H₄³⁺ as an irregular cluster: a two-sided bound from Temple's inequality, with the next level bounded by Sturmians

An electron moves around these fixed nuclei, with positions (x, y, z) in bohr:
  1: charge 1 at (−1.2, 0.1, 0.3)
  2: charge 1 at (0.1, −0.9, −0.2)
  3: charge 1 at (−0.1, 0.6, −0.4)
  4: charge 1 at (1.2, 0.2, 0.3)
E is the ground-state energy. In atomic units, without the constant repulsion between the nuclei, H = −∇²/2 + V, where V is the sum over the nuclei of −(charge)/(distance from the nucleus). Write Δ for ∇².
A variational calculation with many Gaussians gives E ≈ −2.6594 (computed). It guides the search, but the proof does not rely on it. The task is to bound E from both sides, without a basis set. Proved bounds are rounded outwards at each step, and the window comes from the printed bounds.

Let E₁ be the next level. On these states (H − E)(H − E₁) ≥ 0, as no level lies between. For a trial state with mean ⟨H⟩ < E₁ and variance σ² = ⟨H²⟩ − ⟨H⟩², that gives
  ⟨H⟩ − σ²/(E₁ − ⟨H⟩) ≤ E ≤ ⟨H⟩ (Temple's inequality).
E₁ may be replaced by a proved lower bound that is still above ⟨H⟩, but not by a variational estimate, which is too high. So first bound E₁ from below.

Let T = (k² − ∇²)/2. By the Birman–Schwinger principle, H has as many levels below −k²/2 as −kT⁻¹V has eigenvalues above k. For one nucleus of charge Z, that operator's eigenvalues are Z/n, and its eigenfunctions are the Sturmians of shell n, which are hydrogen-like orbitals that all have the exponent k. Keep the shells n ≤ N on each nucleus, and raise its other eigenvalues to Z/(N + 1). In the inner product ⟨f|T|g⟩, that gives
  −kT⁻¹V ≤ C + F,
where the number C is the sum of Z/(N + 1) over the nuclei, and F is the sum of Z(1/n − 1/(N + 1)) times the projection on each shell that is kept. F has finite rank, so its eigenvalues are those of a small matrix of the Sturmians' overlaps. These are polynomials times exponentials, such as (1 + kR) exp(−kR) for two 1s Sturmians a distance R apart. If C plus F's second largest eigenvalue on these states is at most k, then E₁ ≥ −k²/2. Here are the smallest such k, rounded up, as shells are added:
  N | size of the matrix | C | k | F's two largest eigenvalues | −k²/2, rounded down
  1 | 4 | 2.000 | 2.5 | 0.634, 0.494 | −3.13
  2 | 20 | 1.333 | 2.06 | 1.151, 0.718 | −2.13
  3 | 56 | 1.000 | 1.95 | 1.514, 0.949 | −1.91
At k = 1.95, the condition was verified in interval arithmetic, which proves E₁ ≥ −1.91.

Terms that are alike share a coefficient, and are written as sums:
  Σ is over all the nuclei
  Σ_A is over nucleus 1
  Σ_B is over nucleus 2
  Σ_C is over nucleus 3
  Σ_K is over the pair (1, 3), 1.4 apart
  Σ_L is over the pair (2, 3), 1.5 apart
  Σ_M is over the pair (3, 4), 1.5 apart
  Σ_N is over the pair (2, 4), 1.6 apart
  Σ_O is over the pair (1, 2), 1.7 apart
Inside a sum, a is the electron's distance from the first nucleus and b from the second. So |∇a| = 1 and Δa = 2/a, and c = ∇a·∇b is the cosine of the angle between the directions to the two nuclei. Also r² = x² + y² + z².

Now take ψ = P, with P a combination of Slater-like functions, so that Hψ = VP − ΔP/2. The variance is the mean square of Hψ/ψ − ⟨H⟩, the deviation of the local energy. The tables of regions show where that is large, but do not steer the search. Each round scans a fixed list of functions, with exponents and constants sized from the variational calculation, skipping any that are nearly combinations of those in use. Of the candidates that do not raise ⟨H⟩ too far, it keeps the one that gives the least σ². The others shown are sampled afterwards, favouring a low σ² or ⟨H⟩ but leaving out near-ties with the one kept. These rounds are only computed, and the last state is then treated rigorously.

Using the computed E, draw an exponent at random near 0.9√(−2E), and round it. Start with equal orbitals on all the nuclei, P = Σ(exp(−2.2a)).
Then ⟨H⟩ ≈ −2.38 and σ² ≈ 3.8. Temple's correction is about 3.8/0.47 ≈ 8.1.

Round 1. The variance comes from these regions:
  region | probability | share of σ² | mean deviation there
  within 0.5 of nucleus 1 | 7% | 23% | 1.8
  within 0.5 of nucleus 2 | 8% | 21% | 1.5
  within 0.5 of nucleus 3 | 9% | 19% | 1.1
  within 0.5 of nucleus 4 | 7% | 24% | 1.9
  elsewhere | 69% | 13% | −0.7
Some of the candidates have these Laplacians:
  f = exp(−2.2√(3 + r²)), Δf = (4.84r²/(3 + r²) + 2.2r²/((3 + r²)√(3 + r²)) − 6.6/√(3 + r²)) exp(−2.2√(3 + r²)).
  f = Σ_N((a + b)² exp(−1.1a − 1.1b)), Δf = Σ_N((4(a + b)/a − 2.2(a + b)²/a + 4(a + b)/b − 2.2(a + b)²/b + 4(1 + c) − 8.8(1 + c)(a + b) + 2.42(1 + c)(a + b)²) exp(−1.1a − 1.1b)).
  f = Σ_A(a² exp(−6a)), Δf = Σ_A((6 − 36a + 36a²) exp(−6a)).
  f = Σ_N((b² − a²) exp(−4b)), Δf = Σ_N((8a²/b − 24b − 16a² + 16ac + 16b²) exp(−4b)).
With the coefficients that minimize σ² for each of the 90 candidates, the results include:
  function | its coefficient | ⟨H⟩ | σ²
  exp(−2.2√(3 + r²)) | 70 | −2.644 | 0.0711
  Σ_N((a + b)² exp(−1.1a − 1.1b)) | 1.9 | −2.412 | 0.394
  Σ_A(a² exp(−6a)) | 9.5 | −2.354 | 3.19
  Σ_N((b² − a²) exp(−4b)) | 0.16 | −2.430 | 3.08
Keep exp(−2.2√(3 + r²)). Rounded, P = Σ(exp(−2.2a)) + 70 exp(−2.2√(3 + r²)).
Then ⟨H⟩ ≈ −2.644 and σ² ≈ 0.071. Temple's correction is about 0.071/0.73 ≈ 0.097.

Round 2. The variance comes from these regions:
  region | probability | share of σ² | mean deviation there
  within 0.5 of nucleus 1 | 3% | 16% | −0.1
  within 0.5 of nucleus 2 | 5% | 8% | −0.27
  within 0.5 of nucleus 3 | 6% | 21% | −0.44
  within 0.5 of nucleus 4 | 3% | 16% | within ±0.05
  in between | 82% | 38% | 0.05
  over 2 from every nucleus | 1% | 1% | 0.18
Some of the candidates have these Laplacians:
  f = Σ_K(exp(−1.1a − 2.2b)), Δf = Σ_K((−2.2/a − 4.4/b + 1.21(5 + 4c)) exp(−1.1a − 2.2b)).
  f = Σ_C(a² exp(−2.2a)), Δf = Σ_C((6 − 13.2a + 4.84a²) exp(−2.2a)).
  f = Σ_K(exp(−0.44a − 1.76b)), Δf = Σ_K((−0.88/a − 3.52/b + 0.1936(17 + 8c)) exp(−0.44a − 1.76b)).
  f = Σ_O((a − b)² exp(−1.1a − 1.1b)), Δf = Σ_O((4(a − b)/a − 2.2(a − b)²/a − 4(a − b)/b − 2.2(a − b)²/b + 4(1 − c) + 2.42(1 + c)(a − b)²) exp(−1.1a − 1.1b)).
  f = r² exp(−2.2√(1 + r²)), Δf = (6 + 4.84r⁴/(1 + r²) + 2.2r⁴/((1 + r²)√(1 + r²)) − 15.4r²/√(1 + r²)) exp(−2.2√(1 + r²)).
  f = z² exp(−2.2√(3 + r²))/(3 + r²), Δf = (2/(3 + r²) − 15.4z²/((3 + r²)√(3 + r²)) − 14z²/(3 + r²)² + 4.84r²z²/(3 + r²)² + 11r²z²/((3 + r²)²√(3 + r²)) + 8r²z²/(3 + r²)³) exp(−2.2√(3 + r²)).
With the coefficients that minimize σ² for each of the 89 candidates, the results include:
  function | its coefficient | ⟨H⟩ | σ²
  Σ_K(exp(−1.1a − 2.2b)) | 2.0 | −2.648 | 0.0530
  Σ_C(a² exp(−2.2a)) | −0.81 | −2.646 | 0.0625
  Σ_K(exp(−0.44a − 1.76b)) | 1.2 | −2.648 | 0.0504
  Σ_O((a − b)² exp(−1.1a − 1.1b)) | no gain (meaning under about 1%)
  r² exp(−2.2√(1 + r²)) | −0.60 | −2.646 | 0.0697
  z² exp(−2.2√(3 + r²))/(3 + r²) | −43 | −2.650 | 0.0550
Keep Σ_K(exp(−0.44a − 1.76b)). Rounded, P = Σ(exp(−2.2a)) + 80 exp(−2.2√(3 + r²)) + 1.2 Σ_K(exp(−0.44a − 1.76b)).
Then ⟨H⟩ ≈ −2.647 and σ² ≈ 0.051. Temple's correction is about 0.051/0.74 ≈ 0.069.

Round 3. The variance comes from these regions:
  region | probability | share of σ² | mean deviation there
  within 0.5 of nucleus 1 | 3% | 12% | −0.26
  within 0.5 of nucleus 2 | 4% | 19% | −0.42
  within 0.5 of nucleus 3 | 8% | 8% | −0.14
  within 0.5 of nucleus 4 | 3% | 12% | −0.22
  in between | 81% | 48% | 0.05
  over 2 from every nucleus | 1% | 1% | 0.18
Some of the candidates have these Laplacians:
  f = Σ_L(ab exp(−3a − 3b)), Δf = Σ_L((2a/b + 2b/a − 6a(2 + c) − 6b(2 + c) + 2c + 18ab(1 + c)) exp(−3a − 3b)).
  f = Σ_N(exp(−2.2a)/(1 + b)), Δf = Σ_N((−4.4/(a(1 + b)) + 4.84/(1 + b) − 2/(b(1 + b)²) + 4.4c/(1 + b)² + 2/(1 + b)³) exp(−2.2a)).
  f = Σ_N((a² − b²) exp(−4a)), Δf = Σ_N((−24a + 8b²/a + 16a² − 16b² + 16bc) exp(−4a)).
  f = Σ_M(ab exp(−3a − 3b)), Δf = Σ_M((2a/b + 2b/a − 6a(2 + c) − 6b(2 + c) + 2c + 18ab(1 + c)) exp(−3a − 3b)).
  f = Σ_L(exp(−2.2a)/(1 + b)), Δf = Σ_L((−4.4/(a(1 + b)) + 4.84/(1 + b) − 2/(b(1 + b)²) + 4.4c/(1 + b)² + 2/(1 + b)³) exp(−2.2a)).
With the coefficients that minimize σ² for each of the 88 candidates, the results include:
  function | its coefficient | ⟨H⟩ | σ²
  Σ_L(ab exp(−3a − 3b)) | 15 | −2.650 | 0.0475
  Σ_N(exp(−2.2a)/(1 + b)) | 1.0 | −2.649 | 0.0435
  z² exp(−2.2√(3 + r²))/(3 + r²) | −45 | −2.653 | 0.0368
  Σ_N((a² − b²) exp(−4a)) | −0.023 | −2.648 | 0.0496
  Σ_M(ab exp(−3a − 3b)) | 29 | −2.650 | 0.0382
  Σ_L(exp(−2.2a)/(1 + b)) | 0.95 | −2.649 | 0.0433
Keep z² exp(−2.2√(3 + r²))/(3 + r²). Rounded, P = Σ(exp(−2.2a)) + 80 exp(−2.2√(3 + r²)) + Σ_K(exp(−0.44a − 1.76b)) − 50z² exp(−2.2√(3 + r²))/(3 + r²).
Then ⟨H⟩ ≈ −2.653 and σ² ≈ 0.037. Temple's correction is about 0.037/0.74 ≈ 0.050.

Round 4. The variance comes from these regions:
  region | probability | share of σ² | mean deviation there
  within 0.5 of nucleus 1 | 3% | 15% | −0.18
  within 0.5 of nucleus 2 | 5% | 18% | −0.32
  within 0.5 of nucleus 3 | 7% | 9% | −0.13
  within 0.5 of nucleus 4 | 3% | 17% | −0.13
  in between | 81% | 41% | 0.04
  over 2 from every nucleus | 1% | under 0.5% | 0.05
Some of the candidates have these Laplacians:
  f = Σ_N((b² − a²) exp(−6b)), Δf = Σ_N((12a²/b − 36b − 36a² + 24ac + 36b²) exp(−6b)).
  f = z exp(−2.2√(1 + r²))/(1 + r²), Δf = (−11z/((1 + r²)√(1 + r²)) − 10z/(1 + r²)² + 4.84r²z/(1 + r²)² + 11r²z/((1 + r²)²√(1 + r²)) + 8r²z/(1 + r²)³) exp(−2.2√(1 + r²)).
  f = Σ_L(exp(−1.76a − 0.44b)), Δf = Σ_L((−3.52/a − 0.88/b + 0.1936(17 + 8c)) exp(−1.76a − 0.44b)).
With the coefficients that minimize σ² for each of the 87 candidates, the results include:
  function | its coefficient | ⟨H⟩ | σ²
  Σ_N((b² − a²) exp(−6b)) | 0.039 | −2.654 | 0.0316
  Σ_L(exp(−2.2a)/(1 + b)) | 0.87 | −2.654 | 0.0306
  Σ_N((b² − a²) exp(−4b)) | 0.052 | −2.654 | 0.0317
  z exp(−2.2√(1 + r²))/(1 + r²) | −3.0 | −2.656 | 0.0308
  Σ_L(exp(−1.76a − 0.44b)) | 0.94 | −2.654 | 0.0290
Keep Σ_L(exp(−1.76a − 0.44b)). Rounded, P = Σ(exp(−2.2a)) + 90 exp(−2.2√(3 + r²)) + 1.5 Σ_K(exp(−0.44a − 1.76b)) − 50z² exp(−2.2√(3 + r²))/(3 + r²) + 0.9 Σ_L(exp(−1.76a − 0.44b)).
Then ⟨H⟩ ≈ −2.654 and σ² ≈ 0.030. Temple's correction is about 0.030/0.74 ≈ 0.041.

Round 5. The variance comes from these regions:
  region | probability | share of σ² | mean deviation there
  within 0.5 of nucleus 1 | 3% | 17% | −0.34
  within 0.5 of nucleus 2 | 5% | 7% | −0.13
  within 0.5 of nucleus 3 | 7% | 11% | −0.12
  within 0.5 of nucleus 4 | 3% | 17% | −0.31
  in between | 81% | 48% | 0.04
  over 2 from every nucleus | 1% | under 0.5% | 0.06
Some of the candidates have these Laplacians:
  f = Σ_B(a² exp(−4a)), Δf = Σ_B((6 − 24a + 16a²) exp(−4a)).
  f = Σ_L((a − b) exp(−2.2a)), Δf = Σ_L((2/a − 2/b − 8.8 + 4.4b/a + 4.84a − 4.84b + 4.4c) exp(−2.2a)).
  f = Σ_M(exp(−1.1a − 1.1b)), Δf = Σ_M((−2.2/a − 2.2/b + 2.42(1 + c)) exp(−1.1a − 1.1b)).
  f = x² exp(−2.2√(1 + r²))/(1 + r²), Δf = (2/(1 + r²) − 15.4x²/((1 + r²)√(1 + r²)) − 14x²/(1 + r²)² + 4.84r²x²/(1 + r²)² + 11r²x²/((1 + r²)²√(1 + r²)) + 8r²x²/(1 + r²)³) exp(−2.2√(1 + r²)).
With the coefficients that minimize σ² for each of the 86 candidates, the results include:
  function | its coefficient | ⟨H⟩ | σ²
  Σ_B(a² exp(−4a)) | no gain
  Σ_L((a − b) exp(−2.2a)) | 0.15 | −2.6544 | 0.0274
  Σ_M(exp(−1.1a − 1.1b)) | 1.8 | −2.6539 | 0.0247
  x² exp(−2.2√(1 + r²))/(1 + r²) | 4.5 | −2.6558 | 0.0240
Keep x² exp(−2.2√(1 + r²))/(1 + r²). Rounded, P = Σ(exp(−2.2a)) + 80 exp(−2.2√(3 + r²)) + 1.5 Σ_K(exp(−0.44a − 1.76b)) − 40z² exp(−2.2√(3 + r²))/(3 + r²) + Σ_L(exp(−1.76a − 0.44b)) + 5x² exp(−2.2√(1 + r²))/(1 + r²).
Then ⟨H⟩ ≈ −2.656 and σ² ≈ 0.025. Temple's correction is about 0.025/0.75 ≈ 0.033.
One more round still finds a gain, but only five rounds were planned, so stop here.

For the last state kept, integration with interval arithmetic on boxes, with separate bounds at the nuclei and far away, gives −2.6570 ≤ ⟨H⟩ ≤ −2.6554 and σ² ≤ 0.0248. Temple's correction is at most 0.0248/0.745 ≤ 0.0333, which proves −2.6903 ≤ E ≤ −2.6554, a window of 0.035.